Seven quantum particles joined as a network of 14 bonds: bounds from springs

Seven distinguishable particles of mass 1 move in the two-dimensional continuum at zero total momentum. They are bonded along 15, 17, 23, 24, 26, 27, 34, 36, 37, 45, 46, 56, 57, 67, and H = Σpᵢ²/2mᵢ + Σ_bonds v(r), with ħ = 1. Bound the ground-state energy E for v = −1/r and v = r.

Bounds are rounded outwards (lower ones down, upper ones up), and the constants in their formulas in the safe direction. Percentages come from the printed numbers.

If the kinetic energy is at least Σap², with each p conjugate to its bond, then E is at least the sum of the lowest levels e(a) of ap² + v. The naive split divides each particle's 1/2m equally among its bonds. Any springs kr²/2 on the bonds give a split that wastes nothing: if their ground state has ⟨r²⟩ = D on a bond, then a = kD²/2 and p = Σₗ⟨rₗ·r⟩pₗ/⟨r²⟩ (optimized Hall–Post). In the tables D, a and e are rounded down in turn, and sums count each bond of a row. For k = 1 the normal modes' z = ω² solve (z − 5)(z⁵ − 23z⁴ + 204z³ − 864z² + 1721z − 1253) = 0, and are 1.70, 3.89, 4.70, 5, 6.15, 6.57, so Σω = ΣD ≈ 12.72.
bonds | naive a | D | a
15 | 1/4 + 1/8 = 3/8 | 1.065112 | 0.567231
17 | 1/4 + 1/10 = 7/20 | 1.047339 | 0.548459
23 | 1/8 + 1/8 = 1/4 | 0.894427 | 0.399999
24, 34 | 1/8 + 1/8 = 1/4 | 0.907477 | 0.411757
26, 36 | 1/8 + 1/10 = 9/40 | 0.863194 | 0.372551
27, 37 | 1/8 + 1/10 = 9/40 | 0.886493 | 0.392934
45 | 1/8 + 1/8 = 1/4 | 0.939451 | 0.441284
46 | 1/8 + 1/10 = 9/40 | 0.861760 | 0.371315
56 | 1/8 + 1/10 = 9/40 | 0.888746 | 0.394934
57 | 1/8 + 1/10 = 9/40 | 0.875425 | 0.383184
67 | 1/10 + 1/10 = 1/5 | 0.834354 | 0.348073

For v = −1/r, scaling gives e(a) = −1/a. The best springs obey k ∝ 1/D^(3/2), solved by iteration (0.05 s) and rounded.
bond | naive e | e at k = 1 | tuned k | D | a | e
15 | −2.667 | −1.763 | 0.45 | 1.4921 | 0.5009 | −1.997
17 | −2.858 | −1.824 | 0.47 | 1.4495 | 0.4937 | −2.026
23 | −4.000 | −2.501 | 0.89 | 0.9428 | 0.3955 | −2.529
24 (×2) | −4.000 | −2.429 | 0.86 | 0.9698 | 0.4044 | −2.473
26 (×2) | −4.445 | −2.685 | 0.97 | 0.8939 | 0.3875 | −2.581
27 (×2) | −4.445 | −2.545 | 0.89 | 0.9437 | 0.3963 | −2.524
45 | −4.000 | −2.267 | 0.75 | 1.0561 | 0.4182 | −2.392
46 | −4.445 | −2.694 | 0.95 | 0.9065 | 0.3903 | −2.563
56 | −4.445 | −2.533 | 0.85 | 0.9755 | 0.4044 | −2.473
57 | −4.445 | −2.610 | 0.82 | 0.9981 | 0.4084 | −2.449
67 | −5.000 | −2.873 | 1 | 0.8748 | 0.3826 | −2.614
Summing over bonds gives E ≥ −57.640 (naive), −34.383 (k = 1) and −34.199 (tuned k). Parabolas α + 2.23 kr²/2 that touch v lie above it, so envelope theory gives Σα + Σω ≤ −25.645 + 11.451 × √2.23, and E ≤ −8.545. A Gaussian with variances sD has ⟨H⟩ ≤ 2.8626/s − 17.533/√s, so E ≤ −26.846 at s = 0.107. Write it as exp(−ρ²/4s). Any function of this hyperradius ρ sees at most −0.95420∇² − 56.845/ρ in 12 dimensions, the operator that reproduces those terms, so E ≤ −27.987.
Thus −34.199 ≤ E ≤ −27.987. Relative to the best upper bound, the three splits fall short by 106%, 23% and 22%, and the envelope misses by 69%. Tuning the springs closes 3% of the gap left at k = 1.

For v = r, scaling gives e(a) ≥ 1.73721 a^(1/3). The best springs obey k ∝ 1/√D, solved by iteration (0.06 s) and rounded.
bond | naive e | e at k = 1 | tuned k | D | a | e
15 | 1.252 | 1.43804 | 0.86 | 1.134844 | 0.553784 | 1.42658
17 | 1.224 | 1.42200 | 0.87 | 1.112231 | 0.538120 | 1.41301
23 | 1.094 | 1.27998 | 0.96 | 0.910975 | 0.398340 | 1.27821
24 (×2) | 1.094 | 1.29240 | 0.95 | 0.927173 | 0.408333 | 1.28881
26 (×2) | 1.056 | 1.25001 | 0.98 | 0.874819 | 0.375001 | 1.25274
27 (×2) | 1.056 | 1.27240 | 0.97 | 0.901643 | 0.394285 | 1.27386
45 | 1.094 | 1.32258 | 0.94 | 0.965121 | 0.437785 | 1.31908
46 | 1.056 | 1.24862 | 0.98 | 0.875741 | 0.375791 | 1.25362
56 | 1.056 | 1.27456 | 0.96 | 0.907809 | 0.395576 | 1.27525
57 | 1.056 | 1.26179 | 0.97 | 0.899236 | 0.392183 | 1.27159
67 | 1.015 | 1.22201 | 1 | 0.844480 | 0.356573 | 1.23188
Summing over bonds gives E ≥ 15.259 (naive), 18.09920 (k = 1) and 18.10004 (tuned k). Parabolas α + 1.12 kr²/2 that touch v lie above it, so envelope theory gives Σα + Σω ≤ 6.571 + 12.398 × √1.12, and E ≤ 19.692. A Gaussian with variances sD has ⟨H⟩ ≤ 3.0994/s + 16.930 √s, so E ≤ 18.168 at s = 0.512. Functions of its hyperradius see at most −1.0332∇² + 4.9901 ρ in 12 dimensions, so E ≤ 18.152.
Thus 18.10004 ≤ E ≤ 18.152. Relative to the best upper bound, the three splits fall short by 16%, 0.29% and 0.29%, and the envelope misses by 8.5%. Tuning the springs closes 2% of the gap left at k = 1.